Torsional levels of fluoromethyl isothiocyanate

Let φ be the F–C–N–C dihedral angle of fluoromethyl isothiocyanate (SMILES FCN=C=S). In cm⁻¹, on 2π-periodic functions,

H = −(d/dφ)F(d/dφ) + V, F = 5.3 + 0.81 cos φ + 0.57 cos 2φ + 0.53 cos 3φ + 0.26 cos 4φ,
V = 136 − 108 cos φ − 59 cos 2φ + 23 cos 3φ + 6 cos 4φ + 3 cos 5φ.

V was fitted to MP2/def2-TZVPP energies along a relaxed scan (rms error 2 cm⁻¹), and F to the inverse reduced moment of inertia; the rounded numbers define H. Let E₀ < E₁ < … be the levels whose states are even in φ. Bound the ground level E₀ and the spacings above it, and find what they prove about the shape of fluoromethyl isothiocyanate. All claims are about this model, not about experiment.

Bounds, including derived ones, the tabulated min U and any figure marked "at least", are rounded outwards (lower ones down, upper ones up). Percentages come from the printed numbers.

Between 0° and 180°, V peaks at 0° (1.0) and 117° (238.5). The well at 13° has V = 0.575 and V″ = 64.5407, so its harmonic quantum is √(2·7.17706·64.5407) = 30.437 and its harmonic ground level 15.794. The well at 180° has V = 165.000 and V″ = 314.000, so its harmonic quantum is √(2·4.79000·314.000) = 54.846 and its harmonic ground level 192.423.

For any S(φ), Barta's inequality with exp S gives E₀ ≥ min U, where U = V − (FS′)′ − FS′². A cosine series S makes U a polynomial in cos φ, whose minimum is checked by Sturm's theorem.

S = 2 cos φ gives U ≈ 125.97 − 98.25 cos φ − 48.72 cos 2φ + 23.68 cos 3φ + 8.17 cos 4φ + 4.83 cos 5φ + 0.26 cos 6φ, with the minima 7.27 at 26° and 155 at 180°.

S = 5.66 cos φ − 0.97 cos 2φ gives a U with the minima 11.62 at 23° and 12.45 at 120°.

S = 5.224 cos φ − 0.1001 cos 2φ − 0.3258 cos 3φ gives a U with the minima 15.129 at 0°, 15.126 at 33°, 15.138 at 86° and 152 at 180°.

cosines in S | best min U found | distance to the upper bound 15.434246, relative to the zero-point energy 14.9 | time
1 | 7.2 | 55% | 90 ms
2 | 11.6 | 26% | 100 ms
3 | 15.12 | 2.1% | 200 ms
4 | 15.370 | 0.43% | 300 ms
6 | 15.422 | 0.082% | 400 ms
8 | 15.4332 | 0.0070% | 700 ms
12 | 15.434228 | 0.00012% | 2.1 s

Excited levels need another argument. Keep cos mφ for m ≤ M. Within the omitted waves H ≥ 4.71m², and only the first 5 of them couple back, so a finite matrix bounds every level from below. That floor passes E₂ only from m ≈ √(189.2/4.71) = 6.3. The upper ends are Ritz values, and the results after this table use M = 20. Rows that would repeat the one above are left out.

M | E₀ | E₂ | time
4 | [15.30, 15.61] | [136, 190] | 7 ms
6 | [15.407, 15.471] | [187.2, 189.2] | 8 ms
8 | [15.4338, 15.4352] | [189.131, 189.169] | 10 ms
10 | [15.434220, 15.434319] | [189.15097, 189.15131] | 10 ms
12 | [15.434244, 15.434250] | [189.151055, 189.151143] | 10 ms
14 | [15.434245, 15.434246] | [189.151079, 189.151082] | 10 ms
16 | [15.434245, 15.434246] | [189.151079, 189.151080] | 20 ms

In this table Barta's bound with 4 cosines is passed at M = 6. The lowest harmonic level, 15.794, is too high by at least 0.35.

With E₁ in [105.4822, 105.4823], the spacing E₁ − E₀ is 90.047 to 90.049. The same truncation works in the other sector, where the bounds are subtracted before rounding. Among sin mφ, the lowest level is 41.928 to 41.929 above E₀. E₀ provably lies above the hump at 0°.

Which levels belong to the well at 180°? A Ritz vector's residual, over the certified distance to the neighbouring levels, bounds the error in any probability (Davis–Kahan), here by 9×10⁻⁵. The weights from 117° to 180°, with its symmetric images, are:

level | energy | weight
E₀ | [15.434245, 15.434246] | ≤ 0.001
E₁ | [105.4822, 105.4823] | ≤ 0.001
E₂ | [189.151079, 189.151080] | [0.959, 0.960]

So E₂ is the first of these levels to lie mostly in that range, and it is below the well's rim, 238.5. That conformer of fluoromethyl isothiocyanate is 173.71 to 173.72 cm⁻¹ above the ground level. Against the well at 13°, the minima alone would say 164.43, and the harmonic levels 176.63.

Gaps and ratios use the printed bounds unless stated. Intermediate decimals and uncertified values are each rounded from full precision, but the harmonic levels and the differences between wells use the printed ones.